How low can the lattice energy of rigid-ion GeSiO₄ be, over all crystal structures?

Ions are modelled as classical hard spheres with central point charges: Ge⁴⁺ of radius 0.5 Å, Si⁴⁺ of radius 0.35 Å and O²⁻ of radius 1.4 Å. Two ions that don't overlap have the energy Z_i Z_j/r, with r in Å, so the unit is e²/(4πε₀ Å), about 14.4 eV. The radii only define a model, which needn't reproduce a real compound. Bound E₀, the infimum of the Ewald energy per formula unit over all periodic arrangements with the composition GeSiO₄, at any density and with any cell.

Bounds are rounded outwards (lower ones down, upper ones up), and the separate crystals' energies up. Gaps come from the printed bounds, as does the final percentage saved, which is rounded up.

Onsager spreads each charge over its ion's surface. By Newton's theorem no pair energy changes, and the total with the self-energies Z²/(2R) is a nonnegative field energy. So E₀ ≥ −(16/0.5 + 16/0.35 + 16/1.4)/2 ≈ −(32 + 45.7143 + 11.4286)/2 ≥ −44.6. Shells of like sign may overlap, since that only lowers their repulsion. So the cations' shells can grow by δ if the anions' shrink by δ. The best δ solves 16/(0.5 + δ)² + 16/(0.35 + δ)² = 16/(1.4 − δ)², and δ = 0.65 gives E₀ ≥ −(16/1.15 + 16/1 + 16/0.75)/2 ≈ −(13.913 + 16 + 21.3333)/2 ≥ −25.63.

The contact distances are Ge–Ge 1, Ge–Si 0.85, Ge–O 1.9, Si–Si 0.7, Si–O 1.75, O–O 2.8, and the radius ratios are 0.36 and 0.25. Each structure type (or its antitype) below has its free parameters tuned within a range and is shrunk until ions touch. Only the nearest shells are listed.
type | O around Ge | O around Si | touching, to 0.5% | volume (Å³) | E, at most
zircon (c/a = 1.01) | 4 at 1.90, 4 at 2.61 | 4 at 1.75, 4 at 3.23 | Ge–O, Si–O, O–O | 67.3 | −19.657
TlAlF₄ (c/a = 1.71) | 8 at 3.13, 8 at 3.92 | 6 at 1.98, 16 at 4.43 | O–O | 106 | −15.962
The first is I4₁/amd (origin choice 1) with a = 6.432 and c/a = 1.011, Ge at (0, 0, 0), Si at (0, 0, 1/2), O at (0, 0.218, 0.339). Separate crystals, GeO₂ (rutile type, −9.611) + SiO₂ (ideal cristobalite type, −10.179), give −19.790, which is lower.
The zircon type lies 5.973 above the better smearing bound. No shells overlap in it, so all of that is field energy.

More generally, replace each pair energy by a smooth h_ij(r) that is no larger beyond contact. If the matrix of Fourier transforms ĥ_ij(k) is positive semidefinite, the sum of h over all pairs and self-pairs is a sum of squares over k, so E₀ ≥ −[h_GeGe(0) + h_SiSi(0) + 4h_OO(0)]/2. A semidefinite program takes h_ij as a Gaussian-smoothed pair energy plus a polynomial in r² times a Gaussian, and interval arithmetic verifies it. Its dual is the relaxed optimum, a set of neighbour shells (uncertified, and counted only above 0.02 neighbours) that no crystal need have. Gaps are relative to the best lattice energy found.
method | O touching Ge | O touching Si | h_GeGe(0), h_SiSi(0), h_OO(0) | lower bound | gap | seconds (per Gaussian width)
ionic radii | – | – | 32.000, 45.714, 2.857 | −44.6 | 125% | –
shifted radii | – | – | 13.913, 16.000, 5.333 | −25.63 | 30% | –
degree 3 | 5.52 | 5.82 | 9.989, 11.060, 5.387 | −21.30 | 7.6% | 3.4
degree 7 | 5.21 | 5.28 | 10.171, 11.214, 5.042 | −20.777 | 5.0% | 3.5
degree 15 | 5.18 | 5.22 | 10.158, 11.205, 5.028 | −20.738 | 4.8% | 7.7
Degree 23 gave no better verified bound. So −20.738 ≤ E₀ ≤ −19.790.

nearest shells | relaxed optimum | zircon type
Ge around Ge | 5.64 at 3.56, 4.95 at 4.39 | 4 at 3.60, 8 at 5.59
Si around Ge | 3.59 at 3.43, 0.45 at 11.47 | 2 at 3.25, 4 at 3.60
O around Ge | 5.18 at 1.90, 19.8 at 3.83 | 4 at 1.90, 4 at 2.61
Si around Si | 5.75 at 3.29, 5.42 at 4.06 | 4 at 3.60, 8 at 5.59
O around Si | 5.22 at 1.75, 22.1 at 3.68 | 4 at 1.75, 4 at 3.23
O around O | 12.4 at 2.80, 12.9 at 4.28 | 8 at 2.80–2.81, 2 at 2.88
Without the hard cores between like charges, the bound falls to −22.94, and the optimum has O–O pairs at 2.00.

So forming GeSiO₄ from the separate crystals above can save at most 4.8% of their lattice energy.